Levels of a potential that changes its power, bounded by its classical partition function

In the continuum in three dimensions, H = −∇² + V(r) (ħ = 1, mass ½), with V(r) = 0.5r³/(1 + r). Bound the lowest level E for ℓ = 0, 1, 2, 3, 6, 7 and 10, from integrals of the Boltzmann factor e^(−tV). Errors, in brackets, are relative to the kinetic energy.

Bounds are rounded outwards (lower ones down, upper ones up). Errors come from the printed numbers, unless stated otherwise.

Dividing out r^ℓ makes each of these levels a ground state in D = 3 + 2ℓ dimensions. There the classical partition function is Z = cJ/t^(D/2), with J = ∫r^(D−1) e^(−tV) dr and c = 2^(1−D)/Γ(D/2). Golden–Thompson gives e^(−tE) ≤ Z for every t (Symanzik's bound). One can instead bound the kinetic energy by the density's entropy (log-Sobolev), and then use Gibbs' variational principle. That raises the bound to E ≥ (D ln(e/2) − ln Z)/t, which is exact for an oscillator. For comparison, Hardy's inequality gives E ≥ min[V + 0.25(D − 2)²/r²]. From above, ψ = e^(−tV/2) has the energy ⟨V⟩ + 0.25t²⟨V′²⟩, where V′ = 0.5r²(3 + 2r)/(1 + r)². Integrals are enclosed in interval arithmetic, and errors are measured from the middle of a validated node count's interval.

For ℓ = 0, D = 3, c = 1/(2√π) and 1.70380 < E < 1.70381, with a kinetic energy near 0.920.
- Hardy's inequality gives the minimum of V + 0.25/r², at r ≈ 0.95, so E ≥ 0.496 (131%).
- Symanzik, at t = 2.3: J ≈ 0.7466 and ln Z ≈ −2.807, so E ≥ 1.220 (53%).
- Log-Sobolev, at t = 1.63: J ≈ 1.15477, so tE is at least about 0.92056 + 1.85448, and E ≥ 1.7024 (0.15%). Numerically, Gibbs' step causes 76% of the unrounded error.
- The trial state, at t = 1.6: ⟨V⟩ ≈ 0.79782 and ⟨V′²⟩ ≈ 1.423276, so E ≤ 1.7088 (0.54%).

The log-Sobolev bound in the other sectors:
ℓ | c | t | J | ln Z | lower
1 | 1/(12√π) | 1.6 | 2.94527 | −3.15208 | 2.9289 (0.080%)
2 | 1/(120√π) | 1.57 | 12.37256 | −4.423140 | 4.18542 (0.044%)
3 | 1/(1680√π) | 1.55 | 71.41930 | −5.702493 | 5.46075 (0.030%)
6 | 1/(17297280√π) | 1.52 | 47193.93 | −9.616732 | 9.35495 (0.012%)
7 | 1/(518918400√π) | 1.52 | 540103.4 | −10.999144 | 10.66818 (0.010%)
10 | 1/(28158588057600√π) | 1.503 | 1.752719×10⁹ | −14.942630 | 14.63755 (0.0056%)

The other two lower bounds, the trial state's upper bound, and the true level with its uncertified kinetic energy:
ℓ | Hardy | Symanzik | trial state | E between | ⟨T⟩
1 | 1.66 (81%) | 2.10 (53%) | 2.9342 (0.26%) | 2.93015 and 2.93016 | 1.57
2 | 2.89 (58%) | 3.01 (53%) | 4.1897 (0.15%) | 4.186403 and 4.186404 | 2.23
3 | 4.15 (45%) | 3.93 (53%) | 5.4644 (0.096%) | 5.461605 and 5.461606 | 2.90
6 | 8.02 (27%) | 6.76 (53%) | 9.3575 (0.039%) | 9.355564 and 9.355565 | 4.92
7 | 9.33 (24%) | 7.72 (53%) | 10.6705 (0.031%) | 10.668754 and 10.668755 | 5.60
10 | 13.28 (18%) | 10.60 (53%) | 14.6394 (0.019%) | 14.637980 and 14.637981 | 7.65

Hardy beats Symanzik for ℓ = 3, 6, 7 and 10, but never beats log-Sobolev here.